Sums of squares for the gap of a 5-state chain with a matrix-product ground state

On an infinite chain with the states |0⟩, |1⟩, |2⟩, |3⟩, |4⟩, Ω has amplitudes ⋯A(s₁)A(s₂)⋯, where
A(0) = [[0,0,0], [2,0,0], [0,1,0]]
A(1) = [[0,1,0], [0,0,1], [1,0,0]]
A(2) = [[2,0,0], [0,1,0], [0,0,1]]
A(3) = [[1,0,0], [0,0,0], [0,0,2]]
A(4) = [[0,0,1], [1,0,0], [0,2,0]]
In H = Σhᵢ, each h projects 2 adjacent sites on the kernel of their density matrix in Ω. Bound the bulk gap Δ.

All bounds are rounded outwards (lower ones down, upper ones up). The factor after “at least” comes from the printed bounds, and is rounded down.

The entries of A(s₁)A(s₂) give the 2-site states that occur in Ω:
(1,1): 2|10⟩ + |14⟩ + 4|22⟩ + 2|23⟩ + 2|32⟩ + |33⟩ + |41⟩
(1,2): |12⟩ + 2|21⟩ + |31⟩ + |40⟩ + 2|44⟩
(1,3): |11⟩ + 2|24⟩ + |34⟩ + |42⟩ + 2|43⟩
(2,1): 4|02⟩ + 2|03⟩ + |11⟩ + 2|20⟩ + |24⟩ + 2|42⟩ + |43⟩
(2,2): 2|01⟩ + |10⟩ + 2|14⟩ + |22⟩ + |41⟩
(2,3): 2|04⟩ + |12⟩ + 2|13⟩ + |21⟩ + |44⟩
(3,1): 2|00⟩ + |04⟩ + 2|12⟩ + |13⟩ + |21⟩ + 2|31⟩ + 4|40⟩ + 2|44⟩
(3,2): |02⟩ + |11⟩ + |20⟩ + 2|24⟩ + 2|30⟩ + 4|34⟩ + 2|42⟩
(3,3): |01⟩ + |14⟩ + |22⟩ + 2|23⟩ + 2|32⟩ + 4|33⟩ + 2|41⟩
They span 9 of 25 dimensions. Products of length 2 span all 3×3 matrices and 3 sites have exactly 9 zero-energy states. So on any longer stretch those differ only by their end indices, and Ω is the infinite chain's only one. The range of h, split into the parts P that it does not mix, is the orthogonal complement, spanned by these vectors:
P₁: |04⟩ − |13⟩; |00⟩ + |31⟩ − |40⟩; |00⟩ − |12⟩ − |31⟩ + |44⟩; |00⟩ + 2|21⟩ − 2|44⟩; |00⟩ − |04⟩ + 2|12⟩ − |21⟩ − |31⟩ − |40⟩ + |44⟩
P₂: |23⟩ − |32⟩; |10⟩ − |23⟩ + |33⟩ − |41⟩; 2|10⟩ − |14⟩ − |22⟩ + |41⟩; |01⟩ − |22⟩ + |23⟩ + 2|32⟩ − |33⟩ − |41⟩; 2|01⟩ − 3|14⟩ + |22⟩ − |23⟩ + |41⟩
P₃: |02⟩ − |03⟩ − |20⟩; |24⟩ − |30⟩ − |43⟩; |03⟩ − |30⟩ + |34⟩ − |42⟩; |11⟩ − |20⟩ − |24⟩ + |42⟩; 2|03⟩ − |11⟩ − |20⟩ + |24⟩ + |30⟩ − |42⟩; 2|11⟩ + |24⟩ + |30⟩ − |34⟩ − |42⟩ − |43⟩

The transfer map E(X) = ΣA(s)XA(s)ᵀ is [[5,1,1], [5,1,1], [1,5,5]] on X₁₁,X₂₂,X₃₃ and [[2,1,1], [4,1,1], [1,2,4]] on X₁₂,X₂₃,X₃₁ (likewise transposed). From x(x − 3)(x − 8)(x³ − 7x² + 7x + 4)² = 0 its top eigenvalue is λ = 8, with left eigenvector L = diag(2, 1, 1) and right R = diag(1, 1, 2). The next in modulus is 5.63, so the correlation length is 2.85.

One site has density matrix [[5,0,0,0,4], [0,5,0,0,0], [0,0,11,8,0], [0,0,8,10,0], [4,0,0,0,9]]/40. A single mode Σₓe^(ikx)(Oₓ − ⟨O⟩)Ω is orthogonal to Ω, so Δ is at most its energy f/S, where f and S are the Fourier sums over all x of ⟨O₀†HOₓ⟩ and of the connected Cₓ = ⟨O₀†Oₓ⟩. The 9 best distinct bounds from the |s⟩⟨t|, with k the best multiple of π/2 or π/3 for each O:
O | ⟨O⟩ | C₀, C₁, C₂ | f | k | S | Δ ≤
|2⟩⟨0| | 0 | 1/8, 9/320, 7/512 | 0.13465 − 0.0057380 cos k | 0 | 621/2480 | 0.515
|2⟩⟨1| | 0 | 1/8, 1/40, 9/512 | 0.13667 − 0.017530 cos k | 0 | 363/1240 | 0.407
|2⟩⟨4| | 0 | 9/40, 7/160, 11/320 | 0.250 − 0.0515 cos k | 0 | 683/1240 | 0.361
|3⟩⟨1| | 0 | 1/8, 1/160, 17/1280 | 0.1184 − 0.001111 cos k | 0 | 277/1240 | 0.526
|3⟩⟨3| | 1/4 | 3/16, 7/160, 3/256 | 0.170 − 0.00170 cos k | 0 | 5/16 | 0.539
|3⟩⟨4| | 0 | 9/40, 1/40, 33/1280 | 0.200 − 0.00762 cos k | 0 | 14/31 | 0.426
|4⟩⟨1| | 0 | 1/8, 1/40, 3/160 | 0.1313 − 0.002886 cos k | 0 | 731/2480 | 0.436
|4⟩⟨2| | 0 | 11/40, 7/160, 11/320 | 0.3004 − 0.04668 cos k | 0 | 149/248 | 0.423
|4⟩⟨3| | 0 | 1/4, 1/40, 33/1280 | 0.2316 − 0.02595 cos k | 0 | 591/1240 | 0.432
Optimizing a plane wave of one tensor B that replaces the A's on 1, 2, 3 sites (36, 180, 900 parameters, 4 s) gives Δ ≤ 0.0410, 0.0367, 0.0358 at k = 0.

Lower bounds. Let εₘ be the least nonzero level of m consecutive terms with open ends. Terms more than 1 apart commute, so their products are ≥ 0, and ‖h‖ ≤ 1. Squaring the block and adding its translates, as Knabe did, then gives Δ ≥ (mεₘ − 1)/(m − 1), which no length below makes positive. More flexibly, a semidefinite program makes Σᵢⱼhᵢhⱼ/(m − |i − j|) − γΣhᵢ/m + Y⊗1 − 1⊗Y ≥ 0 on the block, where Y acts on the excited states of m − 1 terms, within each class of strings that they connect. Over all translates Y cancels and only distant products are missing, so H² ≥ γH and Δ ≥ γ.
m | largest matrix | εₘ ≥ | unknowns in Y | γ | seconds
2 | 42 | 0.0901 | 51 | fails (≈ −0.54) | 0.05
3 | 209 | 0.0787 | 2301 | fails (≈ −0.0028) | 4

So Δ ≤ 0.0358, and none of these lower bounds is positive. The level ε₃ exceeds Δ by a factor of at least 2.1. A ring of 6 sites has gap 0.0327 (uncertified).